Delsarte–Yudin bounds for 49 axes on ℝP⁵ with the soft-core repulsion 1/(1 + (r/0.8)⁶)

N = 49 undirected axes in ℝ⁶ act as classical particles. Two at an angle θ have the distance r = sin θ. The energy E sums 1/(1 + (r/0.8)⁶) over all 1176 pairs, and E₀ is its minimum. Particles may coincide.

Bounds are rounded outwards (lower ones down, upper ones up). Gaps and the slack on the trial come from the printed bounds.

Write 1/(1 + (r/0.8)⁶) as f(t), with t = cos²θ. The zonal polynomials of ℝP⁵ are P₁ = (6t − 1)/5, P₂ = (80t² − 48t + 3)/35, P₃ = (112t³ − 120t² + 30t − 1)/21, P₄ = (2304t⁴ − 3584t³ + 1680t² − 240t + 5)/165, P₅ = (5632t⁵ − 11520t⁴ + 8064t³ − 2240t² + 210t − 3)/143, … By the addition theorem, each structure factor S_k = 1 + (2/49) Σ_pairs P_k(t) is a sum of squares. For h = Σ c_k P_k,
E = 1200.5 c₀ − 24.5 h(1) + Σ_pairs (f − h) + 24.5 Σ_(k≥1) c_k S_k,
so E₀ ≥ 1200.5 c₀ − 24.5 h(1) if h ≤ f and c₁, c₂, … ≥ 0. Numerically f = 0.340 + 0.787 P₁ + 0.192 P₂ − 0.280 P₃ − 0.135 P₄ + 0.0565 P₅ + 0.0525 P₆ + … The negative P₃ term rules out h = f.

Linear programs find h, and interval arithmetic proves h ≤ f. The dual optimum (uncertified) gives a particle w partners at each contact point t, and its first negative S_k shows the least degree worth trying next.
degree | t (w) with w ≥ 0.01 | f(t) | lower bound | next S_k ≤ −0.002 (k ≤ 14) | seconds
1 | 0.149 (48) | 0.298 | 351.20 | S₂ = −2.3 | 0.04
2 | 0.125 (46.7), 1 (1.3) | 0.281, 1 | 354.22 | – | 0.06

The best of 300 descents puts the particles on 22 sites, to within r = 0.02: 5 sites holding 3 and 17 sites holding 2. Between sites t runs from 0.0005 to 0.216. Its S_k start 0.014, 0.13, 4.4, 1.2, 2.5, 2.6. Its verified energy gives 354.22 ≤ E₀ ≤ 356.20. Random positions average 399.62, so the correlation energy (the amount that the upper bound saves) is 43.42. Relative to the correlation energy, the gap is 12% at degree 1 and 4.6% at 2.

A short certificate is exactly
h = 0.3154 + 0.62 P₁ + 0.064 P₂,
with h ≤ f proved on 10 subintervals. It has h(1) = 0.9994 against f(1) = 1, so E₀ ≥ 354.15. Its slack on the trial is 2.05. From unrounded values, the S_k supply 20.7% of that, including S₁ (10.4%) and S₂ (10.3%). The table shares out the rest, assigning the trial's pairs to the nearest local minimum of f − h.
t | P₁, P₂ | f | h | pairs | share of slack
0.125 | −0.05, −0.05 | 0.2813 | 0.2812 | 1144 | 78.4%
1 | 1, 1 | 1.0000 | 0.9994 | 32 | 0.9%

The same h gives E₀ ≥ 0.1577N² − 0.4997N for every N.
N | lower | trial's sites × occupancy | upper
47 | 324.87 | 3×3 + 19×2 | 326.70
48 | 339.35 | 4×3 + 18×2 | 341.31
49 | 354.15 | 5×3 + 17×2 | 356.20
50 | 369.26 | 6×3 + 16×2 | 371.39
51 | 384.69 | 13×3 + 3×2 + 6×1 | 386.54

Must particles come close? If all pairs have r ≥ r₀, h ≤ f is only needed there, and degree 14 gives E ≥ 354.54 for r₀ = 0.1, E ≥ 355.57 for r₀ = 0.2 and E ≥ 357.54 for r₀ = 0.3. The last exceeds the upper bound, so every ground state has a pair with r < 0.3.